A donor in a parabolic wire

The confinement has ω_x = 0.5 and ω_y = 2. In effective atomic units and without spin, H = ½p² + 0.125x² + 2y² − 1/r. Enclose E, the lowest level with even parity under x → −x, even parity under y → −y and odd parity under z → −z, in the 3D continuum.

Bounds, including intermediate ones, are rounded outwards (lower ones down, upper ones up). Gaps and percentages come from the printed numbers.

Expanded, H = H₀ − 1/r with H₀ = ½p² + 0.125x² + 2y². Its normal modes have Ω = 0.5 along x; Ω = 2 along y, and motion along z is free. So its spectrum in the sector starts at E₀ = 1.25.

Dropping the harmonic terms leaves the Coulomb level n = 2, so E ≥ −1/8. Giving 0.195p² to the attraction puts its level n = 2 at −0.125/0.39. Then H₀ − 0.195p² starts at 1.25·√0.61 ≥ 0.9762. Together, E ≥ 0.6556. From above, the trial function r e^(−λr) with nℓ, abs(m) = 2p, 0 has ⟨H⟩ = 0.5λ² − 0.5λ + 3.1875/λ², and λ = 1.7 gives E ≤ 1.6980.

To prove E ≥ ε, show that H − ε has no negative eigenvalue. For a share t of the kinetic energy, write H − ε = [t(p² + λ²)/2 − 1/r] + W. The bracket is diagonal in the Sturmians, which are Coulomb functions with the common exponent λ and ⟨1/r⟩ = 1. Its entries are tλn − 1, with n = radial nodes + ℓ + 1, so only the first few are negative. If W ≥ 0, then W ≥ WP(PWP)⁻¹PW for any projector P (Aronszajn), and with P on a few Sturmians that leaves a finite matrix. For one function φ, with w = ⟨s, Wφ⟩ on each Sturmian s, the determinant changes sign, so that one negative eigenvalue is lifted, if ⟨φ, Wφ⟩ + Σw²/(tλn − 1) < 0. Sturmians left out of a table have w = 0.

Take t = 0.2, λ = 2 and ε = 0.71. Then H₀ − 0.1p² starts at 1.25·√0.8 ≥ 1.1180. That is at least ε + tλ²/2 = 1.11, so W ≥ 0. For the single Sturmian φ with nℓ, abs(m) = 2p, 0,
  Wφ = [3.2/r − 2.71 + 0.125x² + 2y²]φ.
The table has each operator's element between s and φ at λ = 1. By scaling, w is their sum with the weights −2.71/2 = −1.355, 0.125/2³ = 0.015625 and 2/2³ = 0.25, plus 3.2 for s = φ.
s (nℓ, abs(m)) | overlap | x² | y² | w | tλn − 1 | w²/(tλn − 1)
2p, 0 | 2 | 3 | 3 | 1.287 | −0.2 | −8.282
3p, 0 | −1 | −9/2 | −9/2 | 0.1597 | 0.2 | 0.1275
4p, 0 | 0 | 9√10/10 | 9√10/10 | 0.7560 | 0.6 | 0.9526
4f, 2 | 0 | 2√6 | −2√6 | −1.148 | 0.6 | 2.197
4f, 0 | 0 | −6√10/5 | −6√10/5 | −1.008 | 0.6 | 1.693
5p, 0 | 0 | −3√5/10 | −3√5/10 | −0.1782 | 1 | 0.03176
5f, 2 | 0 | −√3 | √3 | 0.4059 | 1 | 0.1648
5f, 0 | 0 | 3√5/5 | 3√5/5 | 0.3564 | 1 | 0.1270
The last column and ⟨φ, Wφ⟩ = 1.287 add up to −1.7 < 0. That lifts the bracket's only negative entry, so E ≥ 0.71.

Now P takes all Sturmians with n ≤ N. The upper bound is Rayleigh–Ritz's in the same shells, with its own λ, and both are checked in interval arithmetic.
N | functions | λ | t | lower | upper | gap/binding | seconds, given λ
2 | 1 | 2.1 | 0.18 | 0.73 | 1.70 | 3.3 | 0.01
3 | 2 | 1.6 | 0.24 | 0.76 | 1.58 | 2.8 | 0.009
4 | 5 | 2.3 | 0.131 | 0.80 | 1.19 | 1.3 | 0.01
6 | 14 | 2.3 | 0.12 | 0.85 | 1.047 | 0.68 | 0.01
8 | 30 | 3 | 0.068 | 0.893 | 1.001 | 0.37 | 0.01
11 | 70 | 2.5 | 0.086 | 0.924 | 0.977 | 0.18 | 0.02
15 | 168 | 3 | 0.059 | 0.946 | 0.9627 | 0.057 | 0.07
21 | 440 | 3 | 0.057 | 0.9557 | 0.9590 | 0.011 | 0.5
The binding energy obeys 0.2910 ≤ E₀ − E ≤ 0.2943, and relative gaps use its lower end. The earlier lower bounds fall short of the best upper one by 373% (free atom), 104% (shared kinetic energy) and 86% (one-function projection).

Keeping only the lowest angular momenta, at N = 15 and the same λ, with t searched afresh:
max ℓ | its weight in ψ at N = 21 (uncertified) | lower | upper
1 | 0.6745 | 0.71 | 1.55
3 | 0.2201 | 0.82 | 1.16
5 | 0.0700 | 0.869 | 1.041
7 | 0.0232 | 0.903 | 0.996
9 | 0.0080 | 0.924 | 0.977

The best Ritz function's moments (uncertified), with the first trial's in brackets, are ⟨1/r⟩ ≈ 0.480 (0.850), ⟨x²⟩ ≈ 0.859 (0.519), ⟨y²⟩ ≈ 0.246 (0.519) and ⟨z²⟩ ≈ 6.99 (1.56).

Other levels, bounded the same way:
sector | level | lower | upper | level − E ≥ | ≤
even in x, even in y, even in z | 1 | 0.21705 | 0.21706 | −0.74195 | −0.73864
odd in x, even in y, even in z | 1 | 1.23838 | 1.23859 | 0.27938 | 0.28289

Varying a factor on the confining frequencies:
factor | E₀ | binding at least | at most
0.3 | 0.375 | 0.23122 | 0.23127
0.7 | 0.875 | 0.2726 | 0.2744
1 | 1.25 | 0.2910 | 0.2943
1.4 | 1.75 | 0.306 | 0.322